Particular solutions in a convex hexagon

The vertices are A(0, 0), B(3, 0), C(3, 1), D(2, 3), E(1, 3) and F(0, 1), anticlockwise. Enclose the lowest eigenvalues of the continuum −∇² with hard walls.

Bounds are rounded outwards (lower ones down, upper ones up), and the relative error ε is rounded up.

In polar coordinates about a corner, with θ = 0 on the next side and continuous across the polygon, write [ν] = J_ν(1.71r) sin νθ. If ν is a multiple of 180°/angle, this vanishes on both adjacent sides. The sum u of the terms below solves −∇²u = 1.71²u exactly, and is fitted to be small on the walls. Every fit starts from an accurate finite-element estimate of the level.

corner | angle | terms | r, θ at (1.6, 1.2) | value there
A | 90° | 0.96[2] − 1.23[4] | 2.000, 36.9° | 0.304
B | 90° | −2[2] | 1.844, 49.4° | −0.959
C | 153.43° | 0.2[1.173] + 0.8[2.346] − 2.8[3.519] | 1.414, 55.3° | 0.395
D | 116.57° | 1.66[1.544] − 2.79[3.088] | 1.844, 77.5° | 1.419
E | 116.57° | 0.27[1.544] − 2.79[3.088] | 1.897, 45.0° | −0.499
F | 153.43° | 0.83[1.173] + 0.09[2.346] − 0.17[3.519] | 1.612, 97.1° | 0.339

side | u at its midpoint, corner by corner | proved bound on its size along the side
AB | −0.0047 + 0.6107 − 0.9417 + 0.3278 = −0.0079 | 0.015
BC | −0.308 + 0.294 + 0.220 − 0.198 = 0.008 | 0.021
CD | −0.312 − 0.429 + 0.926 − 0.184 = 0.001 | 0.021
DE | 0.3130 + 0.2926 − 0.5275 − 0.0673 = 0.0108 | 0.019
EF | 0.418 + 0.214 − 0.424 − 0.212 = −0.004 | 0.023
FA | 0.014 + 1.036 − 0.730 − 0.299 = 0.021 | 0.025

On the disc of radius 1.15 about (1.6, 1.2), the angular mean of u is 0.999 J₀(1.71r), whose square integrates to 0.999²π×1.15²(J₀² + J₁²), with J₀ = 0.243 and J₁ = 0.579 at the rim. So ‖u‖ ≥ 1.27. Then ε = (wall maximum)√area/‖u‖ ≤ 0.025√7/1.27 ≤ 0.053, and Moler–Payne puts a level between 1.71²/(1 ± ε), in [2.77, 3.09]. It is λ₁, since finite elements prove λ₂ ≥ 6.70. Longer sums, with the wavenumber refitted, give:

terms | relative error ε | lower | upper | time
16 | 0.029 | 2.83 | 3.01 | 0.2 s
24 | 0.00089 | 2.9156 | 2.9209 | 0.3 s
32 | 2.9×10⁻⁵ | 2.91817 | 2.91835 | 0.4 s
40 | 1.2×10⁻⁵ | 2.918226 | 2.918297 | 0.5 s
48 | 6.7×10⁻⁷ | 2.9182598 | 2.9182638 | 0.7 s

With one corner left out and all 32 terms placed at the others, ε is 0.019 without C (ν = 1.173), 0.019 without F (ν = 1.173), 0.0075 without D (ν = 1.544), 0.0075 without E (ν = 1.544), 5.6×10⁻⁵ without A (ν = 2) and 5.6×10⁻⁵ without B (ν = 2).

Higher levels are enclosed in the same way, and numbered by finite-element bounds on their neighbours.

level | the one before ≤ | the next ≥ | ε, 48 terms | enclosure
2 | 2.92 | 7.15 | 5.7×10⁻⁷ | 6.7596462 to 6.7596540
3 | 6.76 | 12.1 | 8.2×10⁻⁶ | 7.20815 to 7.20827
4 | 7.21 | 12.7 | 7.6×10⁻⁶ | 12.34202 to 12.34222